H₄³⁺ as an even chain, lowest π state: a lower bound from the local energy of a combination of Slater functions

An electron moves around these fixed nuclei, with positions (x, y, z) in bohr:
  1: charge 1 at (0, 0, −12)
  2: charge 1 at (0, 0, −4)
  3: charge 1 at (0, 0, 4)
  4: charge 1 at (0, 0, 12)
E is the lowest level that is odd in x. In atomic units, without the constant repulsion between the nuclei, H = −∇²/2 + V, where V is the sum over the nuclei of −(charge)/(distance from the nucleus). The lowest such state is χ = x times a positive function, as it has no nodes beyond those that its symmetry forces. Since ∇²χ = 0, ∇²(χf) = χΔf, where Δf = ∇²f + 2∇χ·∇f/χ.
A variational calculation with many Gaussians gives E ≈ −0.4308 (computed). The task is to prove a lower bound without a basis set.

Terms that are alike share a coefficient, and are written as sums:
  Σ is over all the nuclei
  Σ_A is over nuclei 1 and 4
  Σ_B is over nuclei 2 and 3
  Σ_K is over the pairs (1, 2) and (4, 3), 8.0 apart
  Σ_L is over the pair (2, 3), 8.0 apart
Inside a sum, a is the electron's distance from the first nucleus and b from the second. So |∇a| = 1 and Δa = 4/a, and c = ∇a·∇b is the cosine of the angle between the directions to the two nuclei. Also r² = x² + y² + z².

For a positive function P, which may have cusps but no kink across a surface, the local energy of φ = χP is
  W = Hφ/φ = V − ΔP/(2P).
For any state ψ of this symmetry, integration by parts gives ⟨ψ|H − W|ψ⟩ = ∫|∇ψ − ψ∇φ/φ|²/2 ≥ 0, so E ≥ inf W (Barta's inequality). If P is a linear combination of fixed functions, W ≥ a given bound is one linear constraint on the coefficients for each point, so the best bound comes from linear programs, and needs no integrals. Only a few constraints are active. Adding a multiple of f to P changes W at the rate ((V − W)f − Δf/2)/P. The sum of these rates, weighted by the active constraints' Lagrange multipliers, is the rate at which the best bound starts to change, so it gives the coefficient's sign. The exception is an f that outgrows P far away, as a negative coefficient would then make P negative. Limits are for ε → 0⁺. Where W diverges, the constraint is that its leading coefficient is not negative, and the rates are those of that coefficient. The rates use the printed coefficients. Multipliers and optimized values are only computed. The multipliers add up to 1, apart from those where W diverges, and negligible ones are left out. “Proved” means that P > 0 and W ≥ the bound were verified for all configurations by interval arithmetic on boxes, with 1/r as a coordinate far away, and with each pole bounded through its coefficient. Proved bounds are rounded down, and the gaps and their percentages come from the bounds and E as printed.

Far away, W tends to −k²/2 if P falls off as exp(−kr), so the bound can only approach E if k ≤ √(−2E) ≈ 0.928. Start with equal orbitals on all the nuclei, P = Σ(exp(−0.84a)). At a nucleus, W has a pole with coefficient 1.68/P minus the charge. For one nucleus of each kind:
  nucleus 1: P ≈ 1.001, coefficient 0.678
  nucleus 2: P ≈ 1.002, coefficient 0.677
No pole is negative, and E ≥ −0.6 is proved, which leaves a gap of 0.17 to the computed E. W is lowest at (0, 0, 0), 4.0 from nuclei 2 and 3, which is constraint (1).

Each new term comes from a scan of simple ones, with exponents and constants sized from the variational calculation. Every candidate in turn is added, with all the coefficients roughly optimized, and is set aside if that fails or makes them very large. One of the rest is picked by how close its bound comes to the computed E, with a penalty for a long formula. The other candidates shown are sampled afterwards, favouring those that gain, but leaving out any that beat it or nearly tie. Pairs of the candidates shown are tried too, though some may be skipped. A pair is kept only if it looks clearly better than those tried that include the term picked and have no tiny coefficient. The search also tries dropping a term that it added earlier. These tries are reported only when they are adopted.

Round 1. About 60 candidates are tried for a term βf, including these:
  f = Σ_A(a exp(−1.5a)), Δf = Σ_A((4/a − 9 + 2.25a) exp(−1.5a)).
  f = Σ_B(a² exp(−0.84a)), Δf = Σ_B((10 − 6.72a + 0.7056a²) exp(−0.84a)). It outgrows P far away, so β ≥ 0.
  f = Σ_L(ab exp(−0.75a − 0.75b)), Δf = Σ_L((4a/b + 4b/a − 1.5a(3 + c) − 1.5b(3 + c) + 2c + 1.125ab(1 + c)) exp(−0.75a − 0.75b)).
  f = Σ_K(exp(−0.42a − 0.42b)/(a + b)), Δf = Σ_K((−1.68/(a(a + b)) − 1.68/(b(a + b)) + 0.3528(1 + c)/(a + b) − 4/(a(a + b)²) − 4/(b(a + b)²) + 1.68(1 + c)/(a + b)² + 4(1 + c)/(a + b)³) exp(−0.42a − 0.42b)).
  f = Σ_K(exp(−0.84b)/(10 + a)), Δf = Σ_K((−3.36/(b(10 + a)) + 0.7056/(10 + a) − 4/(a(10 + a)²) + 1.68c/(10 + a)² + 2/(10 + a)³) exp(−0.84b)).
  f = Σ_L((a + b)² exp(−0.42a − 0.42b)), Δf = Σ_L((8(a + b)/a − 1.68(a + b)²/a + 8(a + b)/b − 1.68(a + b)²/b + 4(1 + c) − 3.36(1 + c)(a + b) + 0.3528(1 + c)(a + b)²) exp(−0.42a − 0.42b)). It outgrows P far away, so β ≥ 0.
With all the coefficients optimized again:
  f | rate at (1) | best β | bound
  Σ_A(a exp(−1.5a)) | −0.0000044 | no gain (meaning under about 1% of what is left to gain)
  Σ_B(a² exp(−0.84a)) | 1.7 | 0.13 | −0.527
  Σ_L(ab exp(−0.75a − 0.75b)) | 0.28 | 0.13 | −0.567
  Σ_K(exp(−0.42a − 0.42b)/(a + b)) | −0.00047 | no gain
  Σ_K(exp(−0.84b)/(10 + a)) | −0.0015 | −4.8 | −0.591
  Σ_L((a + b)² exp(−0.42a − 0.42b)) | 3.3 | 0.014 | −0.568
Keep Σ_B(a² exp(−0.84a)), so that P = Σ(exp(−0.84a)) + β Σ_B(a² exp(−0.84a)).
With β = 0.13, E ≥ −0.528 is proved, which leaves a gap of 0.097.
At the optimum, the active constraints are:
  (1) (0, 0, 0), 4.0 from nuclei 2 and 3: multiplier 0.79
  (2) (0, 0, 2), 2.0 from nucleus 3: multiplier 0.21

Round 2. About 60 candidates are tried for a term γf, including these:
  f = Σ_B(a exp(−0.84a)), Δf = Σ_B((4/a − 5.04 + 0.7056a) exp(−0.84a)).
  f = r² exp(−0.84√(20 + r²)), Δf = (10 + 0.7056r⁴/(20 + r²) + 0.84r⁴/((20 + r²)√(20 + r²)) − 7.56r²/√(20 + r²)) exp(−0.84√(20 + r²)).
  f = r² exp(−0.84√(50 + r²)), Δf = (10 + 0.7056r⁴/(50 + r²) + 0.84r⁴/((50 + r²)√(50 + r²)) − 7.56r²/√(50 + r²)) exp(−0.84√(50 + r²)).
  f = Σ_L(ab exp(−0.75a − 0.75b)).
With all the coefficients optimized again:
  f | rates at (1), (2) | weighted sum | best γ | bound
  Σ_B(a exp(−0.84a)) | 0.016, 0.075 | 0.028 | 0.14 | −0.525
  r² exp(−0.84√(20 + r²)) | −0.55, −0.18 | −0.47 | −0.28 | −0.513
  r² exp(−0.84√(50 + r²)) | −0.061, −0.028 | −0.054 | −0.26 | −0.519
  Σ_L(ab exp(−0.75a − 0.75b)) | 0.078, 0.020 | 0.066 | 0.63 | −0.520
Keep r² exp(−0.84√(20 + r²)), so that P = Σ(exp(−0.84a)) + β Σ_B(a² exp(−0.84a)) + γr² exp(−0.84√(20 + r²)).
With γ = −0.28 and β = 0.156, E ≥ −0.514 is proved, which leaves a gap of 0.083.

Round 3. So far k = 0.84. Try other values in P = Σ(exp(−ka)) + β Σ_B(a² exp(−ka)) + γr² exp(−k√(20 + r²)), optimizing the coefficients for each:
  k = 0.66: −0.513
  k = 0.74: −0.508
  k = 0.8: −0.509
  k = 0.84: −0.513
  k = 0.87: −0.516
  k = 0.92: −0.524
Keep k = 0.74, so that P = Σ(exp(−0.74a)) + β Σ_B(a² exp(−0.74a)) + γr² exp(−0.74√(20 + r²)).
With γ = −0.19 and β = 0.098, E ≥ −0.509 is proved, which leaves a gap of 0.078.

Round 4. About 60 candidates are tried for a term δf, including these:
  f = Σ_L(b² exp(−0.74a) + a² exp(−0.74b)), Δf = Σ_L((10 − 2.96b²/a + 0.5476b² − 2.96bc) exp(−0.74a) + (10 − 2.96a²/b + 0.5476a² − 2.96ac) exp(−0.74b)).
  f = Σ_L(ab exp(−0.75a − 0.75b)).
  f = Σ_K((a + b) exp(−0.37a − 0.37b)), Δf = Σ_K((4/a − 1.48(a + b)/a + 4/b − 1.48(a + b)/b − 1.48(1 + c) + 0.2738(1 + c)(a + b)) exp(−0.37a − 0.37b)).
  f = Σ_K(exp(−0.74a − 0.37b)), Δf = Σ_K((−2.96/a − 1.48/b + 0.1369(5 + 4c)) exp(−0.74a − 0.37b)).
  f = Σ_K(exp(−0.592a − 0.148b)), Δf = Σ_K((−2.368/a − 0.592/b + 0.021904(17 + 8c)) exp(−0.592a − 0.148b)).
With all the coefficients optimized again:
  f | best δ | bound
  Σ_L(b² exp(−0.74a) + a² exp(−0.74b)) | 0.0033 | −0.507
  Σ_L(ab exp(−0.75a − 0.75b)) | no gain
  Σ_K((a + b) exp(−0.37a − 0.37b)) | 0.14 | −0.481
  Σ_K(exp(−0.74a − 0.37b)) | 2.1 | −0.473
  Σ_K(exp(−0.592a − 0.148b)) | 2.8 | −0.480
Keep Σ_K(exp(−0.74a − 0.37b)), so that P = Σ(exp(−0.74a)) + β Σ_B(a² exp(−0.74a)) + γr² exp(−0.74√(20 + r²)) + δ Σ_K(exp(−0.74a − 0.37b)).
With δ = 3, γ = −0.1 and β = 0.053, E ≥ −0.474 is proved, which leaves a gap of 0.043.

Round 5. About 60 candidates are tried for a term ηf, including these:
  f = Σ_B(exp(−1.5a)), Δf = Σ_B((2.25 − 6/a) exp(−1.5a)).
  f = Σ_K((a − b)² exp(−0.37a − 0.37b)), Δf = Σ_K((8(a − b)/a − 1.48(a − b)²/a − 8(a − b)/b − 1.48(a − b)²/b + 4(1 − c) + 0.2738(1 + c)(a − b)²) exp(−0.37a − 0.37b)).
  f = Σ_L((a − b) exp(−0.74a) + (b − a) exp(−0.74b)), Δf = Σ_L((4/a − 2.96(a − b)/a − 4/b + 1.48(c − 1) + 0.5476(a − b)) exp(−0.74a) + (−4/a + 4/b − 2.96(b − a)/b + 1.48(c − 1) + 0.5476(b − a)) exp(−0.74b)).
  f = exp(−0.74√(20 + r²)), Δf = (0.5476r²/(20 + r²) + 0.74r²/((20 + r²)√(20 + r²)) − 3.7/√(20 + r²)) exp(−0.74√(20 + r²)).
  f = Σ_A(a² exp(−1.5a)), Δf = Σ_A((10 − 12a + 2.25a²) exp(−1.5a)).
  f = Σ_K(b² exp(−0.74a)), Δf = Σ_K((10 − 2.96b²/a + 0.5476b² − 2.96bc) exp(−0.74a)).
  f = Σ_L(exp(−0.37a − 0.37b)), Δf = Σ_L((−1.48/a − 1.48/b + 0.2738(1 + c)) exp(−0.37a − 0.37b)).
With all the coefficients optimized again:
  f | best η | bound
  Σ_B(exp(−1.5a)) | −0.24 | −0.470
  Σ_K((a − b)² exp(−0.37a − 0.37b)) | −0.052 | −0.468
  Σ_L((a − b) exp(−0.74a) + (b − a) exp(−0.74b)) | 0.029 | −0.462
  exp(−0.74√(20 + r²)) | 1.9 | −0.457
  Σ_A(a² exp(−1.5a)) | no gain
  Σ_K(b² exp(−0.74a)) | no gain
  Σ_L(exp(−0.37a − 0.37b)) | 1.4 | −0.452
Keep Σ_L(exp(−0.37a − 0.37b)), so that P = Σ(exp(−0.74a)) + β Σ_B(a² exp(−0.74a)) + γr² exp(−0.74√(20 + r²)) + δ Σ_K(exp(−0.74a − 0.37b)) + η Σ_L(exp(−0.37a − 0.37b)).
With η = 1.3, δ = 9, γ = −0.06 and β = 0.041, E ≥ −0.453 is proved, which leaves a gap of 0.022.
At the optimum, the active constraints are:
  (1) (2.5, 0, 5.8), 3.1 from nucleus 3: multiplier 0.7
  (2) (4.5, 0, 0), 6.0 from nuclei 2 and 3: multiplier 0.24
  (3) (2.2, 0, 2.2), 2.8 from nucleus 3: multiplier 0.06

Round 6. About 60 candidates are tried for a term ζf, including these:
  f = Σ_K(exp(−0.37a − 0.37b)/(a + b)), Δf = Σ_K((−1.48/(a(a + b)) − 1.48/(b(a + b)) + 0.2738(1 + c)/(a + b) − 4/(a(a + b)²) − 4/(b(a + b)²) + 1.48(1 + c)/(a + b)² + 4(1 + c)/(a + b)³) exp(−0.37a − 0.37b)).
  f = Σ_B(a exp(−0.74a)), Δf = Σ_B((4/a − 4.44 + 0.5476a) exp(−0.74a)).
  f = Σ_A(a exp(−0.74a)), Δf = Σ_A((4/a − 4.44 + 0.5476a) exp(−0.74a)).
  f = Σ_K(b² exp(−0.74a)).
  f = Σ_K(exp(−0.148a − 0.592b)), Δf = Σ_K((−0.592/a − 2.368/b + 0.021904(17 + 8c)) exp(−0.148a − 0.592b)).
  f = Σ_A(exp(−0.74a)), Δf = Σ_A((0.5476 − 2.96/a) exp(−0.74a)).
With all the coefficients optimized again:
  f | rates at (1), (2), (3) | weighted sum | best ζ | bound
  Σ_K(exp(−0.37a − 0.37b)/(a + b)) | 0.0015, −0.00028, −0.00060 | 0.00095 | 11 | −0.4464
  Σ_B(a exp(−0.74a)) | 0.10, 0.0095, 0.015 | 0.073 | 0.12 | −0.4476
  Σ_A(a exp(−0.74a)) | −0.044, −0.0047, −0.0086 | −0.032 | −0.022 | −0.4518
  Σ_K(b² exp(−0.74a)) | −0.34, −0.010, −0.014 | −0.24 | no gain
  Σ_K(exp(−0.148a − 0.592b)) | 0.030, −0.011, −0.0091 | 0.018 | 2.3 | −0.4455
  Σ_A(exp(−0.74a)) | −0.0093, −0.00048, −0.0010 | −0.0067 | −0.77 | −0.4478
Some of their pairs, including the one that looked best, as ζf + κg:
  f | g | best ζ, κ | bound
  Σ_K(exp(−0.37a − 0.37b)/(a + b)) | Σ_A(a exp(−0.74a)) | 11, −0.019 | −0.4463
  Σ_K(exp(−0.37a − 0.37b)/(a + b)) | Σ_B(a exp(−0.74a)) | 24, 0.20 | −0.4383
  Σ_B(a exp(−0.74a)) | Σ_K(exp(−0.148a − 0.592b)) | 0.19, 4.5 | −0.4432
  Σ_K(exp(−0.148a − 0.592b)) | Σ_A(exp(−0.74a)) | 1.3, −0.60 | −0.4447
Keep Σ_K(exp(−0.37a − 0.37b)/(a + b)) and Σ_B(a exp(−0.74a)), so that P = Σ(exp(−0.74a)) + β Σ_B(a² exp(−0.74a)) + γr² exp(−0.74√(20 + r²)) + δ Σ_K(exp(−0.74a − 0.37b)) + η Σ_L(exp(−0.37a − 0.37b)) + ζ Σ_K(exp(−0.37a − 0.37b)/(a + b)) + κ Σ_B(a exp(−0.74a)).
With κ = 0.203, ζ = 23, η = 4.8, δ = −5, γ = −0.01 and β = 0.012, E ≥ −0.4386 is proved, which leaves a gap of 0.0078.
At the optimum, the active constraints are:
  (1) (3.15, 0, 3.29), 3.2 from nucleus 3: multiplier 0.617
  (2) (4.8, 0, 0), 6.2 from nuclei 2 and 3: multiplier 0.21
  (3) (3.7, 0, 8.5), 5.1 from nucleus 4: multiplier 0.17
  (4) (0, 0, 3.84), 0.16 from nucleus 3: multiplier 0.003

Round 7. About 60 candidates are tried for a term νf, including these:
  f = Σ_B(exp(−0.74a)/(3 + a)), Δf = Σ_B((−2.96/(a(3 + a)) + 0.5476/(3 + a) − 4/(a(3 + a)²) + 1.48/(3 + a)² + 2/(3 + a)³) exp(−0.74a)).
  f = Σ_A(exp(−0.74a)/(10 + a)), Δf = Σ_A((−2.96/(a(10 + a)) + 0.5476/(10 + a) − 4/(a(10 + a)²) + 1.48/(10 + a)² + 2/(10 + a)³) exp(−0.74a)).
  f = Σ_B(exp(−0.74a)/(10 + a)), Δf = Σ_B((−2.96/(a(10 + a)) + 0.5476/(10 + a) − 4/(a(10 + a)²) + 1.48/(10 + a)² + 2/(10 + a)³) exp(−0.74a)).
  f = Σ_K(exp(−0.74b)/(3 + a)), Δf = Σ_K((−2.96/(b(3 + a)) + 0.5476/(3 + a) − 4/(a(3 + a)²) + 1.48c/(3 + a)² + 2/(3 + a)³) exp(−0.74b)).
With all the coefficients optimized again:
  f | rates at (1), (2), (3), (4) | weighted sum | best ν | bound
  Σ_B(exp(−0.74a)/(3 + a)) | −0.0019, −0.0028, −0.0023, 1.4 | 0.0020 | 2.1 | −0.4367
  Σ_A(exp(−0.74a)/(10 + a)) | −0.000065, −0.000014, −0.0012, −0.00064 | −0.00025 | −5.7 | −0.4370
  Σ_B(exp(−0.74a)/(10 + a)) | −0.00015, −0.0012, −0.0010, 0.27 | 0.00030 | 33 | −0.4365
  Σ_K(exp(−0.74b)/(3 + a)) | −0.00034, −0.0013, −0.00067, 0.17 | −0.000087 | −2.2 | −0.4382
Keep Σ_B(exp(−0.74a)/(10 + a)), so that P = Σ(exp(−0.74a)) + β Σ_B(a² exp(−0.74a)) + γr² exp(−0.74√(20 + r²)) + δ Σ_K(exp(−0.74a − 0.37b)) + η Σ_L(exp(−0.37a − 0.37b)) + ζ Σ_K(exp(−0.37a − 0.37b)/(a + b)) + κ Σ_B(a exp(−0.74a)) + ν Σ_B(exp(−0.74a)/(10 + a)).
With ν = 30, κ = 1.1, ζ = 77, η = 20, δ = −11, γ = −0.03 and β = 0.025, E ≥ −0.4367 is proved, which leaves a gap of 0.0059.

Round 8. The term r² exp(−0.74√(20 + r²)) now adds little, as the others alone can reach −0.4366.
Drop it, so that P = Σ(exp(−0.74a)) + β Σ_B(a² exp(−0.74a)) + δ Σ_K(exp(−0.74a − 0.37b)) + η Σ_L(exp(−0.37a − 0.37b)) + ζ Σ_K(exp(−0.37a − 0.37b)/(a + b)) + κ Σ_B(a exp(−0.74a)) + ν Σ_B(exp(−0.74a)/(10 + a)).
With ν = 30, κ = 1.1, ζ = 76, η = 20, δ = −10 and β = 0.02, E ≥ −0.4368 is proved, which leaves a gap of 0.0060.

Round 9. About 55 candidates are tried for a term γf, including these:
  f = Σ_K(exp(−0.75a − 0.75b)), Δf = Σ_K((−3/a − 3/b + 1.125 + 1.125c) exp(−0.75a − 0.75b)).
  f = Σ_A(a exp(−0.74a)).
  f = Σ_A(exp(−1.5a)), Δf = Σ_A((2.25 − 6/a) exp(−1.5a)).
  f = r² exp(−0.74√(50 + r²)), Δf = (10 + 0.5476r⁴/(50 + r²) + 0.74r⁴/((50 + r²)√(50 + r²)) − 6.66r²/√(50 + r²)) exp(−0.74√(50 + r²)).
  f = Σ_K(exp(−0.37a − 0.37b)), Δf = Σ_K((−1.48/a − 1.48/b + 0.2738(1 + c)) exp(−0.37a − 0.37b)).
With all the coefficients optimized again:
  f | best γ | bound
  Σ_K(exp(−0.75a − 0.75b)) | −110 | −0.4349
  Σ_A(a exp(−0.74a)) | 0.094 | −0.4363
  Σ_A(exp(−1.5a)) | no gain
  r² exp(−0.74√(50 + r²)) | −0.048 | −0.4365
  Σ_K(exp(−0.37a − 0.37b)) | 17 | −0.4348
Keep Σ_K(exp(−0.37a − 0.37b)), so that P = Σ(exp(−0.74a)) + β Σ_B(a² exp(−0.74a)) + δ Σ_K(exp(−0.74a − 0.37b)) + η Σ_L(exp(−0.37a − 0.37b)) + ζ Σ_K(exp(−0.37a − 0.37b)/(a + b)) + κ Σ_B(a exp(−0.74a)) + ν Σ_B(exp(−0.74a)/(10 + a)) + γ Σ_K(exp(−0.37a − 0.37b)).
With γ = 20, ν = 160, κ = 4.87, ζ = 16, η = 88, δ = 6 and β = 0.08, E ≥ −0.435 is proved, which leaves a gap of 0.0042.

In all, P = Σ(exp(−0.74a)) + 0.08 Σ_B(a² exp(−0.74a)) + 6 Σ_K(exp(−0.74a − 0.37b)) + 88 Σ_L(exp(−0.37a − 0.37b)) + 16 Σ_K(exp(−0.37a − 0.37b)/(a + b)) + 4.87 Σ_B(a exp(−0.74a)) + 160 Σ_B(exp(−0.74a)/(10 + a)) + 20 Σ_K(exp(−0.37a − 0.37b))
gives E ≥ −0.435. The gap is 0.97% of the binding energy, −E.